Testing the largest local energy for a cosh-type well in four-dimensional hyperbolic space

(a) A particle in four-dimensional hyperbolic space of curvature −1 has H = −∇² + V with V = (1/4) cosh⁴r − 4 sech⁴r (ħ²/2m = 1), where r is the distance from a fixed point. E₀ is its lowest energy. The ground state has no node, so work among radial states. Here ∇²ψ = ψ″ + 3ψ′ coth r, with weight sinh³r. Put y = sech²r ∈ (0, 1], so that y′ = −2y tanh r, tanh²r = 1 − y and V = 1/(4y²) − 4y². Let φ > 0 have −φ′/φ = W, where W = (1/2 − 1/(2y)) tanh r. Prove or refute the claim E₀ ≤ sup Hφ/φ.
(b) As in (a), with V = 2 cosh⁴r − 4 sech⁴r (which becomes 2/y² − 4y²) and W = (4 − 2/y) tanh r.
(c) As in (a), with V = 4 cosh⁴r − 4 sech⁴r (which becomes 4/y² − 4y²) and W = (2 − 3/y) tanh r.

Bounds are rounded outwards (lower ones down, upper ones up). Gaps and percentages come from the rounded numbers as printed.

(a) The local energy is U = Hφ/φ = V + div W − W², where div W = W′ + 3W coth r. Here
  div W = −5/(2y) + 2 + y/2 and W² = 1/(4y²) − 3/(4y) + 3/4 − y/4
  U = −7/(4y) + 5/4 + 3y/4 − 4y²
  y(−5/2 − U) = 7/4 − 15y/4 − 3y²/4 + 4y³ = (y − 5/8)²(17/4 + 4y) + 23/256 ≥ 0
so sup U ≤ −5/2 = −2.5. That would bound E₀ if φ were a trial state, but it is not normalizable.

The other half of Barta's inequality, E₀ ≥ inf U, holds for any other W too, and needs no decay. With W = a tanh r, U = 1/(4y²) + 3a − a² + (a² + a)y − 4y², and inf U is largest near a = 2.84. For W = 3 tanh r,
  div W = 9 + 3y and W² = 9 − 9y
  U = 1/(4y²) + 12y − 4y²
  y²(U − 45/8) = 1/4 − 45y²/8 + 12y³ − 4y⁴ = (y − 3/8)²[y(9 − 4y) + 27/16] + 13/1024 ≥ 0
so E₀ ≥ 45/8 > 5.62. That exceeds −5/2, so the claim is false.

Upper bound. Take ψ = (1 − 3y/4)χ with χ = (sech r)^(11/2), so that ψ′/χ = (45y/8 − 11/2) tanh r. Averaging over the normalized χ², ⟨yⁿ⁺¹⟩/⟨yⁿ⟩ = (n + 4)/(n + 6), so ⟨1/y²⟩ = 10/3, ⟨1/y⟩ = 5/3, ⟨y⟩ = 2/3, ⟨y²⟩ = 10/21, ⟨y³⟩ = 5/14 and ⟨y⁴⟩ = 5/18. Then
  norm = ⟨1 − 3y/2 + 9y²/16⟩ = 1 − 1 + 15/56 = 15/56
  kinetic = ⟨121/4 − 737y/8 + 5985y²/64 − 2025y³/64⟩ = 121/4 − 737/12 + 1425/32 − 10125/896 = 5549/2688
  potential = ⟨1/(4y²) − 3/(8y) + 9/64 − 4y² + 6y³ − 9y⁴/4⟩ = 5/6 − 5/8 + 9/64 − 40/21 + 15/7 − 5/8 = −17/448
and E₀ ≤ (5549/2688 − 17/448)/(15/56) = 5447/720 < 7.57.

So 5.62 ≤ E₀ ≤ 7.57, a gap of 18% of the zero-point energy (10.9). Numerically (uncertified) E₀ ≈ 7.159. On the same scale the lower bound misses it by 14%, and the upper by 3.8%.

(b) Here
  div W = −10/y + 14 + 4y and W² = 4/y² − 20/y + 32 − 16y
  U = −2/y² + 10/y − 18 + 20y − 4y²
  y²(6 − U) = 2 − 10y + 24y² − 20y³ + 4y⁴ = (1 − y)[8(y − 1/2)² + y²(8 − 4y)] ≥ 0
so sup U ≤ 6. That would bound E₀ if φ were a trial state, but it is not normalizable.

With W = a tanh r, U = 2/y² + 3a − a² + (a² + a)y − 4y², and inf U is largest near a = 4.42. For W = 4 tanh r,
  div W = 12 + 4y and W² = 16 − 16y
  U = 2/y² − 4 + 20y − 4y²
  y²(U − 12) = 2 − 16y² + 20y³ − 4y⁴ = (y − 2/3)²[y(44/3 − 4y) + 16/9] + (32/9)(y − 7/12)² ≥ 0
so E₀ ≥ 12. That exceeds 6, so the claim is false.

Upper bound. The state ψ = (sech r)^a has ⟨yⁿ⁺¹⟩/⟨yⁿ⟩ = (2a + 2n − 3)/(2a + 2n + 1), and kinetic energy 4a²/(2a + 1). So ⟨H⟩ = 4a²/(2a + 1) + 2(2a − 1)(2a − 3)/((2a − 7)(2a − 5)) − 4(2a − 1)(2a − 3)/((2a + 1)(2a + 3)), which has a minimum near a = 5.90, and a = 6 gives E₀ ≤ 144/13 + 198/35 − 132/65 = 1338/91 < 14.71.

So 12.00 ≤ E₀ ≤ 14.71, a gap of 17% of the zero-point energy (16.1). Numerically (uncertified) E₀ ≈ 14.119. On the same scale the lower bound misses it by 13%, and the upper by 3.7%.

(c) Here
  div W = −15/y + 9 + 2y and W² = 9/y² − 21/y + 16 − 4y
  U = −5/y² + 6/y − 7 + 6y − 4y²
  y²(−4 − U) = 5 − 6y + 3y² − 6y³ + 4y⁴ = (1 − y)[(1 − y)(3 + 2y + 4y²) + 2] ≥ 0
so sup U ≤ −4. That would bound E₀ if φ were a trial state, but it is not normalizable.

With W = a tanh r, U = 4/y² + 3a − a² + (a² + a)y − 4y², and inf U is largest near a = 5.32. For W = 5 tanh r,
  div W = 15 + 5y and W² = 25 − 25y
  U = 4/y² − 10 + 30y − 4y²
  y²(U − 137/8) = 4 − 217y²/8 + 30y³ − 4y⁴ = (y − 2/3)²[y(74/3 − 4y) + 25/9] + (343/72)(y − 16/21)² ≥ 0
so E₀ ≥ 137/8 > 17.12. That exceeds −4, so the claim is false.

Upper bound. The state ψ = (sech r)^a has ⟨yⁿ⁺¹⟩/⟨yⁿ⟩ = (2a + 2n − 3)/(2a + 2n + 1), and kinetic energy 4a²/(2a + 1). So ⟨H⟩ = 4a²/(2a + 1) + 4(2a − 1)(2a − 3)/((2a − 7)(2a − 5)) − 4(2a − 1)(2a − 3)/((2a + 1)(2a + 3)), which has a minimum near a = 6.78, and a = 7 gives E₀ ≤ 196/15 + 572/63 − 572/255 = 21316/1071 < 19.91.

So 17.12 ≤ E₀ ≤ 19.91, a gap of 14% of the zero-point energy. Numerically (uncertified) E₀ ≈ 19.379. On the same scale the lower bound misses it by 12%, and the upper by 2.7%.